A two-electron InP quantum dot in a magnetic field

Two electrons move in a continuous plane with ħω₀ = 3 meV of parabolic confinement and a perpendicular field of 3 T. InP is modelled by one band with m* = 0.08, dielectric constant 12.5 and |g*| = 1.3, taking 1 hartree = 27211.4 meV and μ_B = 0.057884 meV/T as exact. Is the ground state a singlet or a triplet?

Bounds on ε, on energies and on the fields at which levels change order are rounded outwards (lower ones down, upper ones up). Percentages come from the printed bounds.

In meV, ½ħω_c = 0.057884 × 3/0.08 = 2.17065, ħω = √(3² + 2.17065²) = 3.70293, and the effective hartree is 27211.4 × 0.08/12.5² = 13.9322. So the relative motion is p² + r²/4 + λ/r with λ = √(13.9322/3.70293) = 1.93971. If λ/r raises its lowest level of angular momentum m by ε, the energy is 3.70293(2 + m + ε) − 2.17065m, less 1.3 × 0.057884 × 3 = 0.22575 for the triplets of odd m. Only m ≥ 0 can win.

In the free state, Bazley gives ε ≥ min(λ/⟨r⟩, 2), and first order ε ≤ λ⟨r⟩/(2m + 1). The tangent 1/r ≥ 3/2a − r²/2a³ leaves an oscillator.
m | ⟨r⟩ | Bazley | a | tangent | first order
0 | √(π/2) | 1.547 | 1.8 | 1.6164 + 1(√0.3348 − 1), so 1.195 | 2.432
1 | (3/2)√(π/2) | 1.031 | 2.2 | 1.3225 + 2(√0.6357 − 1), so 0.917 | 1.216
2 | (15/8)√(π/2) | 0.825 | 2.6 | 1.1191 + 3(√0.7793 − 1), so 0.767 | 0.912

Now let f be that state times n powers of r. Rayleigh–Ritz gives upper bounds, and the inner projection λ/r ≥ λ|g⟩⟨g|r|g⟩⁻¹⟨g|, on the functions g = (free Hamiltonian − energy)f, gives lower ones.
m | at λ = 0 | simple bounds | n = 8
0 | 7.406 | [13.134, 16.412] | [13.63212, 13.63213]
1 | 8.712 | [12.530, 13.216] | [12.82309, 12.82310]
2 | 10.470 | [13.525, 13.848] | [13.70263, 13.70264]
The tangent at a = 2.9 puts m = 3 above 14.263 even with the Zeeman term, and rises by about 1.2 for each further m. So the ground state is the m = 1 triplet, with the m = 0 singlet 0.80902 to 0.80904 meV higher. Of the listed m, the simple bounds would leave m = 0 and 1 open.

The first five m have these energies at other fields, where a higher m may lie lower.
B (T) | ħω | λ | m = 0 | m = 1 | m = 2 | m = 3 | m = 4
0 | √(9 + 0²) = 3.000 | 2.155 | [11.457, 11.458] | [12.667, 12.668] | [14.896, 14.897] | [17.459, 17.460] | [20.171, 20.172]
0.75 | √(9 + 0.5427²) = 3.049 | 2.138 | [11.610, 11.611] | [12.246, 12.247] | [14.030, 14.031] | [16.038, 16.039] | [18.310, 18.311]
1.5 | √(9 + 1.085²) = 3.190 | 2.090 | [12.053, 12.054] | [12.164, 12.165] | [13.581, 13.582] | [15.120, 15.121] | [17.040, 17.041]
4.5 | √(9 + 3.256²) = 4.427 | 1.774 | [15.812, 15.813] | [14.213, 14.214] | [14.744, 14.745] | [15.032, 15.033] | [16.187, 16.188]
6 | √(9 + 4.341²) = 5.277 | 1.625 | [18.308, 18.309] | [16.011, 16.012] | [16.309, 16.310] | [16.193, 16.194] | [17.190, 17.191]
9 | √(9 + 6.512²) = 7.170 | 1.394 | [23.694, 23.695] | [20.176, 20.177] | [20.205, 20.206] | [19.475, 19.476] | [20.351, 20.352]

These selected pairs of levels provably change order:
m | n | between (T) | width/upper end | time
0 and 1 | 2 | 1.58 and 1.72 | 8.1% | 0.32 s
0 and 1 | 3 | 1.66855 and 1.66900 | 0.027% | 0.26 s
0 and 1 | 4 | 1.66867 and 1.66869 | 0.0012% | 0.23 s
1 and 3 | 8 | 6.51855 and 6.51856 | 0.00015% | 0.28 s
1 and 2 | 8 | 9.51571 and 9.51572 | 0.00011% | 0.37 s